Beyond T2 with three-electron density matrices: HBeOH with Be–O at 2.8 Å, (8e, 8o)

The model geometry is linear, with these bond lengths in Å: Be–O 1.39; Be–H1 1.33; O–H2 0.95. From there Be–O is set to 2.8 Å, the pieces moving rigidly. H is the Coulomb Hamiltonian of 8 electrons in the 8 natural orbitals of a ¹A₁ CASSCF/cc-pVDZ solution, with 3 inner orbitals (3 a₁) kept full. This finite model is defined by its integrals in double precision, and its lower bounds say nothing about the continuum.

Orbitals (C2v labels; main atomic weights; outer means beyond the valence shells):
1 (b₁), 2 (b₂): O 2pπ
3 (a₁): σ(Be–H1); H1 1s 57%, Be 2s 31%
4 (a₁): σ(Be–O, O–H2); O 2p 56%, O 2s 23%
5 (a₁): σ*(Be–O, Be–H1); Be 2s 46%, H1 1s 15%, non-valence 22%
6 (b₁), 7 (b₂): outer O pπ
8 (a₁): σ*(Be–H1); Be 2p 50%, H1 1s 17%, non-valence 17%

The determinant Φ with occupations |22220000⟩ lies at −90.4576 hartree. E is H's lowest singlet eigenvalue, in millihartree (mEh) from there, and −E will be called the correlation energy. How much of the gap that the two-electron conditions leave do the four three-electron conditions close, and which of them matter?

Energy bounds are rounded outwards (lower ones down, upper ones up). The gaps and percentages that follow come from the printed numbers, except the last sentence's shares, which are rounded to add up to 100%.

⟨H⟩ is linear in the one- and two-electron density matrices (the moments), so its minimum under conditions that every state obeys is a lower bound, here certified in interval arithmetic. The minimizing moments are called the optimum. With annihilators a, occupations n = a†a and their total N, ⟨B†B⟩ ≥ 0 for any linear combination B of monomials aa (D), a†a† (Q) or a†a (G). For aaa (T1) or a†aa (T2), the three-electron terms cancel in ⟨B†B + BB†⟩ ≥ 0. The moments are spin-invariant, and obey the sum rules ⟨X(N − 8)⟩ = ⟨XS_z⟩ = 0 for X = 1 or a†a.

Full CI (492 ¹A₁ functions) gives a state Ψ with the leading weights |22220000⟩ 0.952, |11220110⟩ 0.0065, |12211100⟩ 0.0049, |21211010⟩ 0.0049, |22021001⟩ 0.0042, |02220200⟩ 0.0039. Ψ proves E ≤ −108.5237 and is numerically exact, so a lower bound's gap to that is its own slack. With two-electron moments alone:
conditions | E ≥ | gap | gap over −E | seconds
DQG | −111.44 | 2.9163 | 2.7% | 0.2
DQG+T1 | −110.255 | 1.7313 | 1.6% | 0.4
DQG+T1+T2 | −108.801 | 0.2773 | 0.26% | 2.7

T1 and T2 each ask only that a sum of two squares be positive. With three-electron moments as further unknowns, each square can be held positive alone: ⟨B†B⟩ ≥ 0 for B of type aaa (D3) and a†a†a† (Q3), which add up to T1, and a†aa (E3) and a†a†a (F3), which add up to T2. The sum rules, now also with X = a†a†aa, tie the 56 electron triples to the 28 pairs. The unknowns grow from 352 to 4,488, and the new conditions are matrices of these sizes, by spatial symmetry.
operators | a₁ | a₂ | b₁ | b₂
D3, Q3, spin 1/2 | 52 | 32 | 42 | 42
D3, Q3, spin 3/2 | 12 | 16 | 14 | 14
E3, F3, spin 1/2 | 160 | 96 | 128 | 128
E3, F3, spin 3/2 | 64 | 48 | 56 | 56

Each line below adds some of them to DQG+T1+T2. An eigenvalue is the least value of a condition's mean square over B with coefficients of norm 1, and the last column has those below −10⁻⁵ of the conditions left out, at the optimum found. That optimum is uncertified. Its three-electron moments do not enter ⟨H⟩ and need not be unique, so one violated inequality can sometimes be mended at no cost, even where the whole condition cannot.
added | E ≥ | gap over −E | share of the DQG+T1+T2 gap closed | seconds | eigenvalues
D3 and Q3 | −108.801 | 0.26% | 0% | 73 | E3 −0.0028, F3 −0.0029
E3 | −108.5402 | 0.015% | 94% | 90 | Q3 −0.00022, F3 −0.00036
F3 | −108.5481 | 0.022% | 91% | 96 | D3 −0.00019, E3 −0.00035
E3 and F3 | −108.5309 | 0.0066% | 97% | 107 | –
all four | −108.5308 | 0.0065% | 97% | 117 | –

With D3 and Q3, the optimum violates F3, for example on orbitals 3 [σ(Be–H1)] and 4 [σ(Be–O, O–H2)]. For B = a†₃↑a†₄↑a₄↓, B†B = (1−n₃↑)(1−n₄↑)n₄↓ = n₄↓ − n₃↑n₄↓ − n₄↑n₄↓ + n₃↑n₄↑n₄↓ has the mean 0.000078 in Ψ, but −0.000017 in that optimum. T2 lets this pass, because the optimum's ⟨BB†⟩ is about 0.0066, which makes up for it. Imposing this inequality alone gains next to nothing.

The optima can be compared with Ψ. In this selection, n with no arrow counts both spins, and S is an orbital's spin.
rounded mean of | Ψ | all four | DQG+T1+T2 | DQG
n₁, n₂ | 1.977 | 1.977 | 1.977 | 1.974
n₃ | 1.976 | 1.976 | 1.976 | 1.975
n₄ | 1.972 | 1.972 | 1.971 | 1.970
n₅ | 0.032 | 0.032 | 0.033 | 0.038
n₆, n₇ | 0.023 | 0.023 | 0.023 | 0.024
n₈ | 0.020 | 0.020 | 0.020 | 0.020
a†₆↑a†₆↓a₁↓a₁↑ | −0.064 | −0.064 | −0.065 | −0.066
a†₅↑a†₅↓a₄↓a₄↑ | −0.062 | −0.062 | −0.063 | −0.070
a†₈↑a†₈↓a₃↓a₃↑ | −0.057 | −0.057 | −0.057 | −0.062
S₁·S₆ | −0.009 | −0.009 | −0.009 | −0.009
S₄·S₅ | −0.007 | −0.007 | −0.006 | −0.007

So −108.5308 ≤ E ≤ −108.5237. The three-electron conditions divide the gap by about 0.2773/0.0071 = 39, for 43 times the run time. What is left is the sum of the certificate's squares in Ψ. In the one found, before rounding, E3 holds 53%, F3 holds 43% and Q3 holds 4%.